Two electrons in an elliptic quantum dot

Two electrons in a trap with frequencies 1 and 1.2 have the relative Hamiltonian H = p² + ¼[x² + 1.44y²] + λ/r on ℝ², in oscillator units, with λ = 4. E₁ ≤ E₂ ≤ … are its triplet levels that are even in x and odd in y.

Bounds, including ρ, are rounded outwards (lower ones down, upper ones up). Gaps come from the printed numbers.

At λ = 0, the levels (i + ½) + 1.2(j + ½), with i even and j odd, begin with 2.3 at (0, 1), 4.3 at (2, 1), 4.7 at (0, 3), 6.3 at (4, 1), 6.7 at (2, 3) and 7.1 at (0, 5). The tangent 4/r ≥ 6/2.28 − 2r²/2.28³ takes 0.67497 off each squared trap frequency, leaving modes 0.5701 and 0.8747. So E₁ ≥ 4.228 from 2.6316 + 0.5 × 0.5701 + 1.5 × 0.8747 and E₂ ≥ 5.368 from 2.6316 + 2.5 × 0.5701 + 1.5 × 0.8747.

Trial functions are rᵏ sin lθ exp(−0.275r²), with θ the angle from the x axis and |l| ≤ k ≤ D. H sends rᵏ to (l² − k²)rᵏ⁻² + λrᵏ⁻¹ + (1.1k + 1.1)rᵏ + (0.0575 − 0.11 cos²θ)rᵏ⁺², and between l = 1, 3 and 5, cos²θ has diagonal 1/4, 1/2, 1/2 and couplings 1/4 and 1/4.

Levels rise with λ, and if Eₙ₊₁ ≥ ρ, a state with mean η < ρ and variance σ² proves Eₙ ≥ η − σ²/(ρ − η). So start from E₆ ≥ 7.1, and raise λ while the Ritz value of E₅ (D = 28) stays under that.
λ | Ritz values just below η | η − σ²/(ρ − η) | from here on
0.9 | 2.88, 4.69, 5.19, 6.63 | 7.0382 − (8.6×10⁻²⁶)/(7.1 − 7.0382) | E₅ ≥ 7.038
1.9 | 3.47, 5.10, 5.71 | 6.9892 − (1.6×10⁻²⁵)/(7.038 − 6.9892) | E₄ ≥ 6.989

At λ = 4, take ρ = 6.989. On the lowest three Ritz vectors, each negative eigenvalue μ of H − ρ against (H − ρ)² gives one of Lehmann's lower bounds ρ + 1/μ, from E₃ down. E₁'s gap is relative to its Coulomb shift 2.28.
D | functions | E₃ | E₂ | E₁ | σ² for E₁ | gap | time
4 | 6 | [6.53, 6.76] | [5.889, 5.961] | [4.58191, 4.58244] | 0.0012 | 0.023% | 7 ms
6 | 12 | [6.7382, 6.7419] | [5.9226, 5.9249] | [4.5820756, 4.5820818] | 1.5×10⁻⁵ | 0.00027% | 10 ms
8 | 20 | [6.741667, 6.741698] | [5.924249, 5.924282] | [4.582078964, 4.582079011] | 1.1×10⁻⁷ | 2.1×10⁻⁶% | 10 ms
For E₁ alone, ρ = 5.368 would have served too. E₁'s trial state has weights 0.9841, 0.0158, 0.0001 in l = 1, 3, 5, and under 0.0001 in each other l.